Quantum Max Cut on an open chain of 5

On 5 qubits, hᵢⱼ = (1 − SWAPᵢⱼ)/2 projects on a singlet. Bound the top eigenvalue λ of Σ hᵢⱼ over the 4 edges 1–2, 2–3, 3–4, 4–5.

Bounds are rounded outwards (lower ones down, upper ones up). Percentages come from the printed bounds, and the share of λ that the matching achieves is rounded down.

Any state's score bounds λ from below. A maximum cut, {1,3,5} | {2,4}, takes every edge, and scores 4/2 as a product state. Singlets on the matching 2–3, 4–5 leave 1/4 on the other edges, and score 2 + 2/4 = 2.5.

From above, a star of d edges has Σh ≤ (d+1)/2, so the positive parts of 2⟨h⟩ − 1 form a fractional matching. Its dual, yᵢ + yⱼ ≥ 1 with y = 1 on {2,4} (0 elsewhere), gives λ ≤ (4 + 2)/2 = 3.

Squares of Hermitian operators are nonnegative, and expand by h² = h and {hᵢⱼ, hᵢₖ} = (hᵢⱼ + hᵢₖ − hⱼₖ)/2. Images are under (1 5)(2 4).
  (3 − 2(h₁₂ + h₂₃))² = 9 − 6(h₁₂ + h₂₃) − 2h₁₃, weight 1, 2 images
The weighted sum is ≥ 0, with constant 2×9 = 18. Dropping non-edges, each coefficient of −h should reach 6:
  1–2, 4–5: 6
  2–3, 3–4: 6
So λ ≤ 18/6 = 3.

Diagonalization certifies 2.92788 ≤ λ ≤ 2.92789. Measured from the lower end, the stars are 2.5% off and these squares 2.5%. At level k of a hierarchy, a semidefinite program finds the best sum of squares of degree-k polynomials in Paulis or swaps:
  Pauli level 1 (6 moments): λ ≤ 4.0001, 37% off
  swap level 1 (15 moments): λ ≤ 2.92789, <0.001% off
  Pauli level 2 (15 moments): λ ≤ 2.92789, <0.001% off
  swap level 2 (15 moments): λ ≤ 2.92789, <0.001% off

Total spin 5/2 scores 0. For each lower total spin S, the top eigenvalue, and its bound from swap level 1 with ⟨hS²⟩ = S(S+1)⟨h⟩ imposed:
  S = 3/2, irrep [4,1], dimension 5 − 1 = 4: x/2 ≈ 1.809, where x² − 5x + 5 = 0; bound 1.810
  S = 1/2, irrep [3,2], dimension 10 − 5 = 5: x/2 ≈ 2.928, where x³ − 10x² + 27x − 16 = 0; bound 2.928
Only S = 1/2 has a bound reaching λ.

By the printed squares alone, the matching achieves 2.5/3 ≥ 83.3% of λ.